The first gap of a non-separable three-dimensional optical lattice, without searching the zone

An atom in the infinite continuum has H = −(∂x² + 2∂y² + 1.5∂z²) + V, of period 2π in each coordinate, with

V = −1.5 C₁ − C₂ − 1.5 C₃ + 0.6 C₄ − 0.6 C₅ − 0.8 C₆
C₁ = cos x
C₂ = cos y
C₃ = cos z
C₄ = cos 2y
C₅ = cos y cos 2z
C₆ = cos x cos y cos 2z

All quantities are dimensionless, and Eₙ(k) is the nth Bloch level. Bound Δ = min E₂(k) − max E₁(k).

Bounds are rounded outwards (lower ones down, upper ones up). Percentages and bounds on Δ come from the printed numbers.

First compare with separable potentials. For factors in [−1, 1], a product falls short of 1 by at most the sum of their shortfalls, and is at most the mean of their squares. Both bounds are exact at the origin:

−1 + cos y + cos 2z ≤ C₅ ≤ 1/2 + (1/4) cos 2y + (1/4) cos 4z
−2 + cos x + cos y + cos 2z ≤ C₆ ≤ 1/2 + (1/6) cos 2x + (1/6) cos 2y + (1/6) cos 4z
V ≥ V₋ = −0.7 − 1.5 cos x − (2/15) cos 2x − cos y + (19/60) cos 2y − 1.5 cos z − (17/60) cos 4z
V ≤ V₊ = 2.2 − 2.3 cos x − 2.4 cos y + 0.6 cos 2y − 1.5 cos z − 1.4 cos 2z

Their bands are sums of one-dimensional bands, whose edges are periodic or antiperiodic levels. Leaving out the constants:

axis | V₋: band 1 starts above | V₋: band 2 starts above | V₊: band 1 ends below
x | −0.746 | 0.673 | −1.292
y | −0.212 | 0.879 | −0.852
z | −0.571 | 0.892 | −0.954

So E₁ ≤ 2.2 − 1.292 − 0.852 − 0.954 = −0.898 and, exciting along y, E₂ ≥ −0.7 − 0.746 + 0.879 − 0.571 = −1.138. These bounds overlap, so they don't decide whether there is a gap.

Next put walls at x, y, z = ±π. Every Bloch state is allowed by free (Neumann) walls, and every state within hard (Dirichlet) walls obeys any Bloch condition. So at all k, E₂ is at least the second free level N₂, and E₁ at most the first hard level D₁. The box's states separate by parity. Term by term V ≥ −(1.5×1 + 1×1 + 1.5×1 + 0.6×1 + 0.6×1 + 0.8×1) = −6, and subdividing the cell proves V ≥ v = −4.81.

The factor cosⁿ(x/2) vanishes on the walls, and has ⟨−∂x²⟩ = n²/(8n − 4) and ⟨cos hx⟩ = n!²/[(n − h)!(n + h)!]. The product with n = 3, 1 and 3 has kinetic energy 9/20 + 1/2 + 27/40, and ⟨C₁⟩ = 3/4, ⟨C₂⟩ = 1/2, ⟨C₃⟩ = 3/4, ⟨C₄⟩ = 0, ⟨C₅⟩ = 3/20 and ⟨C₆⟩ = 9/80. So D₁ ≤ −1.305, which with the bound from V₋ gives Δ ≥ 0.167.

N₂ is the least of the second all-even free level and the other parities' lowest ones.

In large bases of sines and cosines, Ritz's method and a Schur complement, with V ≥ −4.81 on the omitted functions, give:

walls | first function | its energy | lowest level | second level
free | 1 | 0 | [−1.612, −1.611] | [0.690, 0.691]
free | sin(z/2) | 1.125 | [0.025, 0.026] | –
free | sin(y/2) | 1 | [−0.43058, −0.43057] | –
free | sin(x/2) | 1 | [−0.208, −0.207] | –
free | sin(y/2) sin(z/2) | 2.125 | [0.887, 0.888] | –
free | sin(x/2) sin(z/2) | 2.125 | [1.347, 1.348] | –
free | sin(x/2) sin(y/2) | 2 | [0.901, 0.902] | –
free | sin(x/2) sin(y/2) sin(z/2) | 3.125 | [2.286, 2.287] | –
hard | cos(x/2) cos(y/2) cos(z/2) | −0.875 | [−1.41414, −1.41413] | –

So N₂ ≥ −0.43058, from the sin(y/2) level, D₁ ≤ −1.41413, and Δ ≥ 0.98355. Conversely, E₂ ≤ −0.43057 at k = (0, 1/2, 0) and E₁ ≥ −1.41414 at (1/2, 1/2, 1/2), so Δ ≤ 0.98357. Reflected in the walls, a box's states are Bloch states, and here the walls lose nothing within the precision. Smaller bases, with at least one function for each level, fall short of that upper bound on Δ as follows.

kinetic energy up to | free functions | N₂ ≥ | D₁ ≤ | Δ ≥ | relative shortfall | time
1 | 9 | −3.71 | −0.87 | −2.84 | 389% | 41 ms
2.5 | 21 | −2.45 | −0.87 | −1.58 | 261% | 0.1 s
5 | 48 | −0.79 | −1.30 | 0.51 | 48% | 43 ms
10 | 115 | −0.444 | −1.371 | 0.927 | 5.8% | 41 ms
20 | 287 | −0.43065 | −1.41335 | 0.98270 | 0.088% | 57 ms
40 | 754 | −0.43058 | −1.41413 | 0.98355 | 0.0020% | 0.1 s

Moving one pair of walls to 0 and 2π gives N₂ ≥ −1.601 and D₁ ≤ 0.004 for x; N₂ ≥ −1.457 and D₁ ≤ −0.365 for y; N₂ ≥ −1.575 and D₁ ≤ 0.29 for z. Each of these fails to separate the bands.